Bounds on ground-state correlations in the site-dependent Hubbard model on the stub chain at n = 1

Spin-½ electrons move on an infinite one-dimensional lattice with sites A, B and C in each cell. Each cell's bonds, with the far end's cell offset in brackets, are of two types:
  α (backbone): A–B, B–A(1), with t = 1
  β (stubs): A–C, with t = 1.5
Coordination numbers are 3 for A, 2 for B, and 1 for C.

  H = −Σ_bonds t T_ij + Σ_sites (U/2) q_i²,

with T_ij = Σ_σ (c†_iσ c_jσ + h.c.) and q_i = n_i − 1. Here U = 6 on A; U = −2 on B and C. There is n = 1 electron per site, and e is the ground-state energy per site. What can be proved about ⟨q(B0)²⟩ and ⟨S(A0)·S(C0)⟩, with S_i the spin at i, and about other local means, in any ground state averaged over the translations and point symmetries of H? Sites are named by position, so B1 is site B of cell 1.

Bounds and proved ranges are rounded outwards (lower ends down, upper ends up). Percentages and ratios come from the printed numbers.

Averaging also over spin rotations and the particle–hole symmetry changes none of the means bounded here. The state's expectation values (moments) have the given density, and obey four more kinds of constraint. Minimizing and maximizing a mean over all symmetric moments that do so is a semidefinite program, whose dual certifies the range.

Positivity: ⟨O†O⟩ ≥ 0 for every O on one bond, and for all linear combinations of the following. Operators are taken from windows: those of radius 0 to 3, counted in bonds, around the site B0 hold 1, 3, 7 and 9 sites. The largest supplies c_i; b_i. That of radius 2 supplies S_i; {n_i, n_i²}; c_i c_i; c†_i c_j; c_i c_j; q_i c_j; S_i c_j; c†_i c_j c_j; S_i S_j; S_i c_l; q_i c_l. Here a pair i, j is a bond; l is two bonds from i; b_iσ = (2n_i,−σ − 1)c_iσ. Adjoints and all spin components are included. Positivity is also imposed for all O on the sites B0 A1 B1 C1. These involve 748 moments and give e ≥ −1.3739.

Energy: a ground state lies below every trial state. Uncorrelated sites, filled at random so as to minimize just the on-site terms, have energy −2/3. A BCS state (on-site pair amplitudes up to 0.33) gives e ≤ −1.2814. Matrix-product states of bond dimension 16, 40 and 100 give e ≤ −1.3542, −1.3579 and −1.3583. So the moments' energy is held below −1.3583.

Stationarity: ⟨[H, O]⟩ = 0 for every number-conserving O. A search among O of low degree gave 27 independent equations with no new moments, raising the bound to −1.3721. Of four simple examples, the three most violated without stationarity follow. We write P_ij = c†_i↑ c†_i↓ c_j↓ c_j↑ + h.c., X_ij = Σ_σ (c†_iσ c_jσ + h.c.)(n_i,−σ − ½), Y_ij = Σ_σ (c†_iσ c_jσ + h.c.)(n_i,−σ − n_j,−σ)², S_ij = ½ c†_i σ c_j + h.c. (σ being the Pauli matrices) and R_kij = c†_k↑ c†_k↓ (c_i↓ c_j↑ + c_j↓ c_i↑) + h.c.
O = Σ_σ (n_i,−σ − ½) c†_iσ c_jσ − h.c., with i = B1, j = A1, gives after merging equivalent terms
  −1 + 2⟨q(B1)²⟩ − 2⟨T(A1,B1)⟩ − ⟨q(A1) q(B1)⟩ + 4⟨S(A1)·S(B1)⟩ + 2⟨P(A1,B1)⟩ + 3⟨Y(A1,B1)⟩ + 1.5⟨X(B1,C1)⟩ + ⟨X(B0,B1)⟩ − 0.5⟨q(B1) T(A1,A2)⟩ + 2⟨S(B1)·S(A1,A2)⟩ + ⟨R(B1,A1,A2)⟩ = 0.
From the best trial state's unrounded means these terms are about −1.00, 1.42, −1.69, 0.08, −0.37, 0.18, 1.61, −0.25, −0.09, 0.12, −0.24 and 0.23, which cancel to two decimals. Without stationarity, the moments found at the lowest and highest ⟨q(B0)²⟩ make it −0.39 and 0.44.
O = Σ_σ (n_i,−σ − ½) c†_iσ c_jσ − h.c., with i = A1, j = B1, gives after merging equivalent terms
  −1 + 2⟨q(A1)²⟩ + 2⟨T(A1,B1)⟩ − ⟨q(A1) q(B1)⟩ + 4⟨S(A1)·S(B1)⟩ + 2⟨P(A1,B1)⟩ − ⟨Y(A1,B1)⟩ + ⟨X(A1,A2)⟩ − 0.75⟨q(A1) T(B1,C1)⟩ + 3⟨S(A1)·S(B1,C1)⟩ + 1.5⟨R(A1,B1,C1)⟩ − 0.5⟨q(A1) T(B0,B1)⟩ + 2⟨S(A1)·S(B0,B1)⟩ + ⟨R(A1,B0,B1)⟩ = 0.
From the best trial state's unrounded means these terms are about −1.00, 0.70, 1.69, 0.08, −0.37, 0.18, −0.54, 0.01, 0.16, −1.00, 0.31, 0.07, −0.41 and 0.12, which cancel to two decimals. Without stationarity, the moments found at the lowest and highest ⟨q(B0)²⟩ make it −0.16 and −0.0003.
O = Σ_σ (n_i,−σ − ½) c†_iσ c_jσ − h.c., with i = A0, j = C0, gives after merging equivalent terms
  −1.5 + 3⟨q(A0)²⟩ + 2⟨T(A0,C0)⟩ − 1.5⟨q(A0) q(C0)⟩ + 6⟨S(A0)·S(C0)⟩ + 3⟨P(A0,C0)⟩ − ⟨Y(A0,C0)⟩ − ⟨q(A0) T(B0,C0)⟩ + 4⟨S(A0)·S(B0,C0)⟩ + 2⟨R(A0,B0,C0)⟩ = 0.
From the best trial state's unrounded means these terms are about −1.50, 1.05, 2.85, 0.34, −1.55, 0.68, −1.16, 0.21, −1.33 and 0.41, which cancel to two decimals. Without stationarity, the moments found at the lowest and highest ⟨q(B0)²⟩ make it −0.03 and −0.12.

Stability: the state is a ground state of H − μN for some chemical potential μ, so ⟨O†[H − μN, O]⟩ ≥ 0. This is imposed for linear combinations of one-site operators from the window of radius 2. Particle–hole symmetry allows μ = 0, so they may add or remove particles. For Hermitian O it is the sum rule ⟨[O, [H, O]]⟩ ≥ 0:
  O = q(B0) gives 2⟨T(A0,B0)⟩ ≥ 0.

The table has the proved ranges as constraints are added, and then as some are weakened again.
constraints | ⟨q(B0)²⟩ | ⟨S(A0)·S(C0)⟩ | seconds
single bonds and energy | 0.071 to 0.974 | −0.677 to 0.134 | <0.1
positivity and energy | 0.623 to 0.814 | −0.334 to −0.143 | 4
+ stationarity | 0.657 to 0.776 | −0.297 to −0.201 | 4
+ stability | 0.658 to 0.776 | −0.297 to −0.202 | 4
all four, with the mean-field ceiling −1.2814 | 0.472 to 0.833 | −0.349 to −0.107 | 5
no energy ceiling | 0.472 to 0.835 | −0.349 to −0.106 | 5
no energy ceiling and no stability | 0.000 to 1.000 | −0.432 to 0.250 | 3
For ⟨q(B0)²⟩, stationarity narrows the range by 38%. With no ceiling it is 3.1 times as wide, and there stability cuts 64% of the range. For ⟨S(A0)·S(C0)⟩, stationarity narrows the range by 50%, and stability then narrows it by 1.0%. With no ceiling it is 2.6 times as wide, and there stability cuts 64% of the range.

With all constraints, the proved ranges are these, beside uncertified values.
mean | bonds apart | proved range | best trial state | mean field
⟨q(B0)²⟩ | 0 | 0.658 to 0.776 | 0.711 | 0.724
⟨q(C0)²⟩ | 0 | 0.534 to 0.665 | 0.590 | 0.580
⟨q(A0)²⟩ | 0 | 0.329 to 0.361 | 0.351 | 0.502
⟨T(A0,C0)⟩ | 1 | 1.259 to 1.528 | 1.426 | 1.582
⟨T(A0,B0)⟩ | 1 | 0.768 to 0.931 | 0.844 | 0.837
⟨S(A0)·S(C0)⟩ | 1 | −0.297 to −0.202 | −0.259 | −0.235
⟨S(A0)·S(B0)⟩ | 1 | −0.121 to −0.072 | −0.092 | −0.066
⟨S(B0)·S(C0)⟩ | 2 | −0.032 to 0.006 | −0.011 | −0.029
⟨S(B0)·S(B1)⟩ | 2 | −0.044 to 0.030 | −0.002 | −0.007
⟨S(A0)·S(A1)⟩ | 2 | −0.111 to 0.071 | −0.011 | 0.000
⟨q(A0) q(C0)⟩ | 1 | −0.259 to −0.176 | −0.224 | −0.313
⟨q(A0) q(B0)⟩ | 1 | −0.123 to −0.040 | −0.080 | −0.088
⟨q(B0) q(B1)⟩ | 2 | −0.495 to 0.516 | −0.029 | 0.009
⟨q(A0) q(A1)⟩ | 2 | −0.052 to 0.053 | 0.001 | 0.000
⟨P(A0,C0)⟩ | 1 | 0.181 to 0.257 | 0.228 | 0.327
⟨P(A0,B0)⟩ | 1 | 0.051 to 0.118 | 0.090 | 0.111

The sign of the spin correlation is antiferromagnetic for ⟨S(A0)·S(C0)⟩ and ⟨S(A0)·S(B0)⟩, and left open for ⟨S(B0)·S(C0)⟩, ⟨S(B0)·S(B1)⟩ and ⟨S(A0)·S(A1)⟩. The ranges prove, for instance, ⟨q(B0)²⟩ > ⟨q(A0)²⟩, ⟨q(C0)²⟩ > ⟨q(A0)²⟩, ⟨T(A0,C0)⟩ > ⟨T(A0,B0)⟩ and ⟨S(A0)·S(B0)⟩ > ⟨S(A0)·S(C0)⟩. They exclude the mean-field value of ⟨q(A0)²⟩, ⟨T(A0,C0)⟩, ⟨S(A0)·S(B0)⟩, ⟨q(A0) q(C0)⟩ and ⟨P(A0,C0)⟩. The energy itself is known to 2.0% of the 0.6916 gained over the uncorrelated sites: −1.3721 ≤ e ≤ −1.3583.